Density-matrix bounds for H₂BS as the B–S bond stretches, (7e, 6o)

The model geometry is planar C2v, with these bond lengths in Å: B–S 1.72; each B–H 1.21. Angle: H1–B–H2 121°. From there B–S is set to r = 1.5, 1.72, 2.1, 2.5, 2.9, 3.4 and 4.3 Å, the pieces moving rigidly. At each point H is the Coulomb Hamiltonian of 7 electrons in the 6 natural orbitals of a ²B₂ CASSCF/cc-pVDZ solution, with 8 inner orbitals (5 a₁, 1 b₁, 2 b₂) kept full. This finite model is defined by its integrals in double precision, and its lower bounds say nothing about the continuum.

Orbitals at 1.72 Å (C2v labels; main atomic weights; outer means beyond the valence shells):
1 (a₁): mainly s; S 3s 77%, B 2p 17%
2 (b₁): π(B–S); S 3p 84%, B 2p 15%
3 (a₁): σ(B–S); S 3p 70%, B 2p 13%
4 (b₂): S 3p
5 (b₁), 6 (a₁): partly outer

E(r) is H's lowest doublet eigenvalue, in millihartree (mEh) from −423.371 hartree. The correlation energy will mean its depth below Φ, the high-spin determinant of these orbitals with most weight in that state. How do the lower bounds hold up along this path, and what do they prove about its shape?

Energy bounds are rounded outwards (lower ones down, upper ones up). The gaps and percentages that follow come from the printed numbers.

⟨H⟩ is linear in the one- and two-electron density matrices (the moments), so its minimum under conditions that every state obeys is a lower bound, here certified in interval arithmetic. The minimizing moments are called the optimum. With annihilators a, occupations n = a†a and their total N, ⟨B†B⟩ ≥ 0 for any linear combination B of monomials aa (D), a†a† (Q) or a†a (G). For aaa (T1) or a†aa (T2), the three-electron terms cancel in ⟨B†B + BB†⟩ ≥ 0. With S_z = S = 1/2, the sum rules are ⟨X(N↑ − 4)⟩ = ⟨X(N↓ − 3)⟩ = ⟨XS₊⟩ = 0 for X = 1 or a†a.

Full CI gives the trial state Ψ (²B₂), which is numerically exact, so the gaps below are the lower bounds' own slack.
r | natural occupations | weight of Φ | correlation energy | E ≤
1.5 Å | 2.00 1.98 1.98 1.00 0.03 0.02 | 0.97 | 36.0 | 14.105
1.72 Å | 2.00 1.98 1.98 1.00 0.03 0.02 | 0.97 | 36.9 | −36.631
2.1 Å | 2.00 1.98 1.96 1.00 0.04 0.02 | 0.97 | 38.6 | −10.041
2.5 Å | 2.00 1.99 1.91 1.00 0.09 0.02 | 0.94 | 44.4 | 43.763
2.9 Å | 1.99 1.99 1.76 1.00 0.24 0.01 | 0.86 | 63.7 | 82.137
3.4 Å | 1.99 1.99 1.47 1.00 0.54 0.01 | 0.67 | 103 | 104.989
4.3 Å | 1.99 1.99 1.14 1.00 0.87 0.01 | 0.45 | 167 | 113.799
At 4.3 Å, Φ is a poor reference. It may lie well above the Hartree–Fock determinant, which would make the relative gaps there look smaller.

Lower bounds, with each gap as a share of the correlation energy:
r | DQ | DQG | DQG+T1 | DQG+T1+T2
1.5 Å | −68.6 (230%) | 11.49 (7.3%) | 13.266 (2.3%) | 14.078 (0.075%)
1.72 Å | −123.4 (235%) | −39.34 (7.3%) | −37.598 (2.6%) | −36.665 (0.092%)
2.1 Å | −94.4 (219%) | −12.56 (6.5%) | −11.076 (2.7%) | −10.074 (0.085%)
2.5 Å | −29.4 (165%) | 40.16 (8.1%) | 42.410 (3.0%) | 43.728 (0.079%)
2.9 Å | 26.4 (87%) | 77.35 (7.5%) | 80.159 (3.1%) | 82.100 (0.058%)
3.4 Å | 53.2 (50%) | 99.99 (4.9%) | 102.68 (2.2%) | 104.936 (0.051%)
4.3 Å | 63.0 (30%) | 108.81 (3.0%) | 111.24 (1.5%) | 113.735 (0.038%)
mean seconds | 0.05 | 0.09 | 0.2 | 0.9

Next is the DQG optimum, uncertified. An eigenvalue is the least value of a condition's mean square over B with coefficients of norm 1 (– if above −10⁻⁵). At 3.4 Å and 4.3 Å another doublet is so close that the optimum may resemble a mixture of states.
r | DQG gap | largest difference from Ψ's occupations | T1 eigenvalue | T2 eigenvalue | gap closed by T1
1.5 Å | 2.615 | 0.0065 | −0.0030 | −0.0062 | 68%
1.72 Å | 2.709 | 0.0078 | −0.0037 | −0.0072 | 64%
2.1 Å | 2.519 | 0.013 | −0.0037 | −0.0073 | 59%
2.5 Å | 3.603 | 0.044 | −0.0039 | −0.0086 | 62%
2.9 Å | 4.787 | 0.049 | −0.0047 | −0.0069 | 59%
3.4 Å | 4.999 | 0.075 | −0.0051 | −0.0067 | 54%
4.3 Å | 4.989 | 0.12 | −0.0054 | −0.0095 | 49%

At 1.72 Å, Ψ has the leading weights |222100⟩ 0.973, |211111⟩ 0.0091, |202120⟩ 0.0053 (digits are occupations of that point's natural orbitals, in order). The DQG optimum violates T2, for example on orbitals 2 [π(B–S)], 3 [σ(B–S)] and 5, 6 [partly outer]. Take B₁ = a†₅↑a₅↓a₃↓ and B₂ = a†₆↑a₅↓a₂↓ (braces are anticommutators).
rounded mean of | Ψ | DQG
{B₁†, B₁} = n₃↓(1−n₅↑)n₅↓ + (1−n₃↓)n₅↑(1−n₅↓) = n₅↑ − n₃↓n₅↑ + n₃↓n₅↓ − n₅↑n₅↓ | 0.0046 | 0.0020
{B₂†, B₂} = n₂↓n₅↓(1−n₆↑) + (1−n₂↓)(1−n₅↓)n₆↑ | 0.0034 | −0.0007
{B₁†, B₂} = −[n₅↓ + (1−n₅↓)]a†₃↓a†₆↑a₅↑a₂↓ = −a†₃↓a†₆↑a₅↑a₂↓ | −0.0033 | −0.0043
The last column's −0.0007 for B₂ is already impossible, and the cross term makes it worse. For B = B₁ + B₂, ⟨B†B + BB†⟩ = 0.0020 − 0.0007 − 2×0.0043 = −0.0073, against 0.0014 in Ψ. Alone, this 2×2 block gives E ≥ −39.06, closing 10% of the gap.

That optimum also violates T1, for example on orbitals 2 [π(B–S)], 3 [σ(B–S)] and 5 [partly outer]. For B = a₅↓a₃↑a₂↓, {B†, B} = n₂↓n₃↑n₅↓ + (1−n₂↓)(1−n₃↑)(1−n₅↓) = 1 − n₂↓ − n₃↑ − n₅↓ + n₂↓n₃↑ + n₂↓n₅↓ + n₃↑n₅↓ has the mean 0.0003 in Ψ, but −0.0019 in that optimum. Alone, this inequality gives E ≥ −39.29, closing 1.8% of the gap.

At 3.4 Å, where the DQG gap is largest in mEh, Ψ has the leading weights |222100⟩ 0.665, |220120⟩ 0.203, |221110⟩ 0.124. The DQG optimum violates T1, for example on orbitals 1 [S 3s], 2 [S 3pπ] and 6 [outer S d]. For B = a₆↓a₂↓a₁↓, {B†, B} = n₁↓n₂↓n₆↓ + (1−n₁↓)(1−n₂↓)(1−n₆↓) = 1 − n₁↓ − n₂↓ − n₆↓ + n₁↓n₂↓ + n₁↓n₆↓ + n₂↓n₆↓ has the rounded mean 0.000 in Ψ, but −0.005 in that optimum. Alone, this inequality gives E ≥ 100.36, closing 7.4% of the gap.

That optimum also violates T2, for example on orbitals 1 [S 3s], 4 [S 3p] and 6 [outer S d]. For B = a†₄↓a₆↓a₁↓, {B†, B} = n₁↓(1−n₄↓)n₆↓ + (1−n₁↓)n₄↓(1−n₆↓) = n₄↓ − n₁↓n₄↓ + n₁↓n₆↓ − n₄↓n₆↓ has the mean 0.003 in Ψ, but −0.005 in that optimum. Alone, this inequality gives E ≥ 100.07, closing 1.6% of the gap.

At 4.3 Å, Ψ has the leading weights |222100⟩ 0.447, |220120⟩ 0.312, |221110⟩ 0.233. The DQG optimum violates T1, for example on orbitals 1 [S 3s], 2 [S 3pπ] and 6 [outer S d]. For B = a₆↓a₂↓a₁↓, {B†, B} = n₁↓n₂↓n₆↓ + (1−n₁↓)(1−n₂↓)(1−n₆↓) = 1 − n₁↓ − n₂↓ − n₆↓ + n₁↓n₂↓ + n₁↓n₆↓ + n₂↓n₆↓ has the rounded mean 0.000 in Ψ, but −0.005 in that optimum. Alone, this inequality, the better of two tried, gives E ≥ 109.19, closing 7.6% of the gap.

One point's lower bound and another's upper bound enclose E(4.3 Å) − E(1.72 Å), which the trial energies put at 150.43.
conditions | at least | at most | width over that
DQG | 108.81 − (−36.631) = 145.441 | 113.799 − (−39.34) = 153.139 | 5.1%
DQG+T1 | 111.24 − (−36.631) = 147.871 | 113.799 − (−37.598) = 151.397 | 2.3%
DQG+T1+T2 | 113.735 − (−36.631) = 150.366 | 113.799 − (−36.665) = 150.464 | 0.065%
DQG proves that 1.72 Å is the lowest of these points in this orbital space, whereas DQ cannot rule out 1.5 Å or 2.1 Å.